Concavity in a coupling for the spin-1 XXZ model on an open chain of four sites

The bonds ⟨ij⟩ are 1–2, 2–3, 3–4. H = Σ J [SᵢˣSⱼˣ + SᵢʸSⱼʸ + Δ SᵢᶻSⱼᶻ], in the sector whose total Sᶻ is N below its maximum. Bound the lowest eigenvalue E(Δ) over the whole range given, and at its midpoint the ground-state mean O of dH/dΔ, which is Σ J SᵢᶻSⱼᶻ.
  (a) N = 3; J = 2; 1 ≤ Δ ≤ 5
  (b) N = 3; J = 2; 2 ≤ Δ ≤ 6

Bounds are rounded outwards (lower ones down, upper ones up). Percentages come from the rounded numbers as printed.

(a) Turn sites 1 and 3 by π about z, which reverses the sign of the transverse terms (Marshall). Label each site by its number m of steps down from Sᶻ = 1, and write each coefficient as ψ times the root of the product of the binomial coefficients C(2, m). No off-diagonal element is positive, so by Perron–Frobenius some ground state is nonnegative and has every symmetry. Up to the site permutation (1 4)(2 3), the amplitudes (with their weights) are ψ₁ on 2100 (4), ψ₂ on 2010 (4), ψ₃ on 2001 (4), ψ₄ on 1200 (4), ψ₅ on 1110 (16), ψ₆ on 1101 (16), ψ₇ on 1020 (4), ψ₈ on 0210 (4). The weight w counts the configurations that share an amplitude, times that product. H is symmetric for the squared norm Σ wψ², and ⟨H⟩ = Σ wψ(Hψ)/Σ wψ². On the amplitudes, H acts as
  (Hψ)₁ = 2Δψ₁ − 2ψ₂ − 2ψ₄
  (Hψ)₂ = −2ψ₁ − 2Δψ₂ − 2ψ₃ − 4ψ₅
  (Hψ)₃ = −2ψ₂ − 4ψ₆
  (Hψ)₄ = −2ψ₁ − 4ψ₅
  (Hψ)₅ = −ψ₂ − ψ₄ − 2ψ₆ − ψ₇ − ψ₈
  (Hψ)₆ = −ψ₃ − 2ψ₅ − 2ψ₆ − ψ₇
  (Hψ)₇ = −4ψ₅ − 4ψ₆ − 4Δψ₇ − 2ψ₈
  (Hψ)₈ = −4ψ₅ − 2ψ₇ + (−2 − 2Δ)ψ₈

For any positive ψ, the lowest level is a weighted average of the entry-by-entry ratios Hψ/ψ, as the overlap of ψ with that nonnegative ground state shows. So the least ratio is a lower bound (Barta). Barta's bound at the two ends:
  at Δ = 1, ψ = (6, 18, 13, 11, 19, 17, 53, 42) gives Hψ = (−46, −150, −104, −88, −158, −138, −440, −350) and E ≥ −25/3 ≥ −8.34
  at Δ = 5, ψ = (1, 2, 1, 1, 4, 4, 58, 15) gives Hψ = (4, −40, −20, −18, −84, −75, −1222, −312) and E ≥ −611/29 ≥ −21.07
A minimum of linear functions is concave, so in between E lies above the chord through these bounds: E ≥ −5.1575 − 3.1825Δ.

The trial state (0, 1, 1, 1, 2, 2, 15, 6) gives
  E ≤ [−40 − 40 − 32 − 864 − 768 − 1680 − 1200 + (−8 − 3600 − 288)Δ]/(4 + 4 + 4 + 64 + 64 + 900 + 144) = (−4624 − 3896Δ)/1184,
so −14.705 ≤ E(3) ≤ −13.77. The midpoint's ground state is a trial state at both ends, so E(midpoint ± s) ≤ E(midpoint) ± sO. Thus (−21.07 + 13.77)/2 ≤ O ≤ (−13.77 + 8.34)/2, or −3.650 ≤ O ≤ −2.715. Numerically (uncertified) E(3) ≈ −13.816 and O ≈ −3.346, so the range is 28% of |O|.

(b) Now
  (Hψ)₁ = 2Δψ₁ − 2ψ₂ − 2ψ₄
  (Hψ)₂ = −2ψ₁ − 2Δψ₂ − 2ψ₃ − 4ψ₅
  (Hψ)₃ = −2ψ₂ − 4ψ₆
  (Hψ)₄ = −2ψ₁ − 4ψ₅
  (Hψ)₅ = −ψ₂ − ψ₄ − 2ψ₆ − ψ₇ − ψ₈
  (Hψ)₆ = −ψ₃ − 2ψ₅ − 2ψ₆ − ψ₇
  (Hψ)₇ = −4ψ₅ − 4ψ₆ − 4Δψ₇ − 2ψ₈
  (Hψ)₈ = −4ψ₅ − 2ψ₇ + (−2 − 2Δ)ψ₈

Barta's bound at the two ends:
  at Δ = 2, ψ = (3, 10, 6, 6, 12, 10, 57, 34) gives Hψ = (−20, −106, −60, −54, −127, −107, −612, −366) and E ≥ −183/17 ≥ −10.77
  at Δ = 6, ψ = (1, 2, 1, 1, 3, 3, 53, 11) gives Hψ = (6, −40, −16, −14, −73, −66, −1318, −272) and E ≥ −1318/53 ≥ −24.87
The chord gives E ≥ −3.72 − 3.525Δ.

The trial state (0, 1, 0, 0, 1, 1, 13, 4) gives
  E ≤ [−16 − 320 − 272 − 832 − 608 + (−8 − 2704 − 128)Δ]/(4 + 16 + 16 + 676 + 64) = (−2048 − 2840Δ)/776,
so −17.820 ≤ E(4) ≤ −17.27. The ends then give (−24.87 + 17.27)/2 ≤ O ≤ (−17.27 + 10.77)/2, or −3.800 ≤ O ≤ −3.250. Numerically E(4) ≈ −17.315 and O ≈ −3.620, so the range is 15% of |O|.